Ising model on the fluorite lattice, with J₁, J₂, W and h

The infinite fluorite lattice has sites (0,0,0) of type A and (1,1,−1), (1,1,1) of type B, repeated with periods (2,2,0), (2,0,2) and (0,2,2), with metric R² = x² + y² + z². Each site has a spin σ = ±1, and H = Σ J σᵢσⱼ + Σ W σᵢσⱼσₖ − Σ h σᵢ, counting each pair once, with couplings labelled by symmetry class. W acts on every image of the triangle (0,0,0), (−1,1,1), (1,1,1) (4 per site).

class | R² | example | pairs per site
1 | 3 | (0,0,0) to (1,1,1), A–B | 8/3
2 | 4 | (−1,1,1) to (1,1,1), B–B | 2

Bound the ground-state energy per site, E₀, for (J₁, J₂, W, h) = (−6, 5, 1, 1), (−10, 3, −2, 1) and (4, −1, −1, 4).

With spatial averages M = ⟨σ⟩, C = ⟨σᵢσⱼ⟩ and T = ⟨σᵢσⱼσₖ⟩, the energy per site is E = (8/3)J₁C₁ + 2J₂C₂ + 4WT − (1/3)hM_A − (2/3)hM_B. An inequality that holds in every state of a small cluster can be averaged over all the cluster's symmetry images. That makes it a linear constraint on these moments in any configuration, periodic or not. Below, a, b, c, … are the values on a cluster's sites, in order, and brackets give the classes of their pairs. Each step adds a constraint that the last optimum violates, and minimizes E again. The steps were picked from a wider search, with the final certificate known.

For (−6, 5, 1, 1), E = −(1/3)M_A − (2/3)M_B − 16C₁ + 10C₂ + 4T. Term by term, E ≥ −31 at the moments (M_A, M_B, C₁, C₂, T) = (1, 1, 1, −1, −1).
On the pair a (−1,1,1), b (1,1,1) [types BB; in class 2], L₁ = ⟨(1−a)(1−b)⟩ = 1 − 2M_B + C₂ ≥ 0. It was −2 at the last optimum; now linear programming gives E ≥ −91/3 at (1, 0, 1, −1, −1).
On (0,0,0), (1,1,1) [types AB; in class 1], L₂ = ⟨(1−a)(1+b)⟩ = 1 − M_A + M_B − C₁ ≥ 0. It was −1; now E ≥ −30 at (0, 0, 1, −1, −1).
On the triangle a (0,0,0), b (−1,1,1), c (1,1,1) [types ABB; ab, ac in class 1; bc in 2], ⟨(b+c−a)²⟩ = 3 − 4C₁ + 2C₂ ≥ 1, as the sum is odd, so L₃ = 1 − 2C₁ + C₂ ≥ 0. It was −2; now E ≥ −43/3 at (1, 0, 0, −1, −1).
The certificate is E + 43/3 = (1/3)L₁ + 8L₃ + (1/3)(1 − M_A) + (5/3)(1 + C₂) + 4(1 + T), in which no term is negative. From above, a search of periodic cells suggests σ = −1 only where x + y + z ≡ 1 mod 4 (3-site cell). Per cell 4 of 8 and 6 of 6 pairs are antiparallel, which matches the optimum, so E₀ = −43/3.
Relative to the ordering energy (a uniformly random configuration’s energy minus this one’s), 43/3, the gap went 116%, 112%, 109%, 0, and dropping one constraint reopens it to 4.7% (L₁) or 109% (L₃). For general couplings the multipliers are h/3 on L₁, −4J₁/3 on L₃, h/3 on (1 − M_A), (4J₁ + 6J₂ − h)/3 on (1 + C₂) and 4W on (1 + T). Varying h alone, the proof holds for 0 ≤ h ≤ 6.

For (−10, 3, −2, 1), E = −(1/3)M_A − (2/3)M_B − (80/3)C₁ + 6C₂ − 8T. With L₁ to L₃, E ≥ −89/3 at (1, 1, 1, 1, 1).
The certificate is E + 89/3 = (1/3)L₁ + (17/3)L₃ + (1/3)(1 − M_A) + (46/3)(1 − C₁) + 8(1 − T). Take σ = +1 everywhere. Per cell 0 of 8 and 0 of 6 pairs are antiparallel, which matches the optimum, so E₀ = −89/3.
Relative to the ordering energy, 89/3, dropping one constraint reopens the gap to 37% (L₃). Dropping just L₁ costs nothing. As C₂ = 1 + L₃ − 2(1 − C₁), and C₂ ≤ 1 always, any configuration within ε of E₀ has 1 − (3/23)ε ≤ C₂ ≤ 1.

For (4, −1, −1, 4), E = −(4/3)M_A − (8/3)M_B + (32/3)C₁ − 2C₂ − 4T. With L₁ to L₃, E ≥ −62/3 at (1, 1, −1, 1, 1).
On the sites of L₂, L₄ = ⟨(1−a)(1−b)⟩ = 1 − M_A − M_B + C₁ ≥ 0. It was −2; now E ≥ −18 at (−1, 1, −1, 1, 1).
On (0,0,0), (−1,1,1), (1,1,1) [types ABB; bc in class 2; abc in T], ⟨(1+a)(1−b)(1+c) + (1+a)(1+b)(1−c)⟩ = 2 + 2M_A − 2C₂ − 2T, so L₅ = 1 + M_A − C₂ − T ≥ 0. It was −2; now E ≥ −46/3 at (1, −1, −1, 1, 1).
The certificate is E + 46/3 = (8/3)L₄ + (4/3)L₅ + 8(1 + C₁) + (2/3)(1 − C₂) + (8/3)(1 − T). Take σ = +1 on type A and σ = −1 on type B. Per cell 8 of 8 and 0 of 6 pairs are antiparallel, which matches the optimum, so E₀ = −46/3.
Relative to the ordering energy, 46/3, the gap went 35%, 17%, 0, and dropping one constraint reopens it to 35% (L₄) or 17% (L₅). For general couplings the multipliers are 2h/3 on L₄, h/3 on L₅, (8J₁ − 2h)/3 on (1 + C₁), (−6J₂ − h)/3 on (1 − C₂) and (−12W − h)/3 on (1 − T). Varying h alone, the proof holds for 0 ≤ h ≤ 6.

The searches whose results were kept took 0.5 s.